The Neumann gap of a polyomino of 22 squares

· · · A · · ·
B C D E F G H
I J · K L M N
O P Q R S T U
· V · · · · ·

With ∂ψ/∂n = 0 on the boundary of these 22 unit squares, the continuum −∇² has λ₁ = 0. Bound λ₂. Does the Payne–Weinberger bound for convex regions survive?

Bounds are rounded outwards (lower ones down, upper ones up). Widths and ratios come from the printed bounds.

Let m be the mean of ψ on a square. Over adjacent pairs, Σ(m − m′)² ≤ ∫|∇ψ|², and the variance within the squares is at most ∫|∇ψ|²/π². Adding the variances between and within them gives 1/λ₂ ≤ 1/a + 1/π², where a is the gap of the squares' graph Laplacian.

Dropping FL, GM, HN, IJ, IO, JP, RS, ST and TU leaves a tree. Join every pair of squares by its path. By Cauchy–Schwarz, 22/a is at most the largest total length of the paths through one link.

link | smaller side | sizes | each side's summed distances to it | total length
EK | ABCDEFGHIJ | 10, 12 | 20, 29 | 10×12 + 12×20 + 10×29 = 650
KL | LMNSTU | 6, 16 | 9, 44 | 6×16 + 16×9 + 6×44 = 504
KR | OPQRV | 5, 17 | 9, 45 | 5×17 + 17×9 + 5×45 = 463
DE | BCDIJ | 5, 17 | 8, 48 | 5×17 + 17×8 + 5×48 = 461
QR | OPQV | 4, 18 | 5, 62 | 4×18 + 18×5 + 4×62 = 410
CD | BCIJ | 4, 18 | 4, 65 | 4×18 + 18×4 + 4×65 = 404
LM | MNTU | 4, 18 | 4, 61 | 4×18 + 18×4 + 4×61 = 388
PQ | OPV | 3, 19 | 2, 80 | 3×19 + 19×2 + 3×80 = 335
EF | FGH | 3, 19 | 3, 55 | 3×19 + 19×3 + 3×55 = 279
BC | BI | 2, 20 | 1, 84 | 2×20 + 20×1 + 2×84 = 228
MN | NU | 2, 20 | 1, 80 | 2×20 + 20×1 + 2×80 = 220
FG | GH | 2, 20 | 1, 74 | 2×20 + 20×1 + 2×74 = 208
BI | I | 1, 21 | 0, 104 | 21 + 104 = 125
NU | U | 1, 21 | 0, 100 | 21 + 100 = 121
OP | O | 1, 21 | 0, 100 | 21 + 100 = 121
PV | V | 1, 21 | 0, 100 | 21 + 100 = 121
GH | H | 1, 21 | 0, 94 | 21 + 94 = 115
CJ | J | 1, 21 | 0, 86 | 21 + 86 = 107
MT | T | 1, 21 | 0, 82 | 21 + 82 = 103
LS | S | 1, 21 | 0, 68 | 21 + 68 = 89
AE | A | 1, 21 | 0, 60 | 21 + 60 = 81

So a ≥ 11/325 and λ₂ ≥ 0.0337. The full Laplacian has the diagonal (1, 2, 3, 2, 4, 3, 3, 2, 3, 3, 3, 4, 4, 3, 2, 4, 2, 3, 3, 3, 2, 1). With 0.142 taken off it, the pivots are 0.858, 1.86, 2.32, 1.43, 1.99, 2.36, 2.43, 1.45, 2.14, 1.41, 2.17, 2.57, 2.67, 1.45, 1.08, 1.08, 0.935, 0.152, −19.0, 3.50, 1.28, 0.0049. Only S's is negative, so a > 0.142 and λ₂ ≥ 0.139. From above, try a bilinear ψ with these corner values:

  ·   ·   ·  −3  −2   ·   ·   ·
 20  18  11   1  −5 −13 −18 −20
 20  18  13   0  −6 −13 −18 −20
 21  19  15   1  −6 −13 −18 −20
 21  19  15   4  −6 −13 −18 −20
  ·  19  19   ·   ·   ·   ·   ·

Summed from A to V, ∫|∇ψ|² = (88 + 24 + 226 + 804 + 222 + 340 + 150 + 24 + 30 + 136 + 256 + 294 + 150 + 24 + 24 + 96 + 960 + 456 + 294 + 150 + 24 + 64)/6 = 806, ∫ψ² = (214 + 13008 + 8212 + 1806 + 336 + 3250 + 8724 + 13008 + 13704 + 9574 + 400 + 3396 + 8724 + 13008 + 14412 + 10452 + 3234 + 336 + 3396 + 8724 + 13008 + 11692)/36 = 27103/6 and ∫ψ = −5/4. Without its mean, ψ gives λ₂ ≤ 0.179. On triangles of diameter h, Crouzeix–Raviart elements with Liu's correction, and conforming linear ones, give these lower and upper bounds:

h | edges | lower | upper | width/upper | time
1 | 146 | 0.149 | 0.179 | 17% | 8 ms
1/2 | 556 | 0.157 | 0.170 | 7.6% | 20 ms
1/4 | 2168 | 0.1609 | 0.1655 | 2.8% | 30 ms
1/8 | 8560 | 0.1622 | 0.1641 | 1.2% | 0.3 s (also bounding λ₃ to λ₆)

The farthest corners are 7 apart across and 3 in height. For a convex region, Payne and Weinberger would give λ₂ ≥ π²/58 = 0.170. Here that is false: it is 1.04 times the upper bound 0.1641.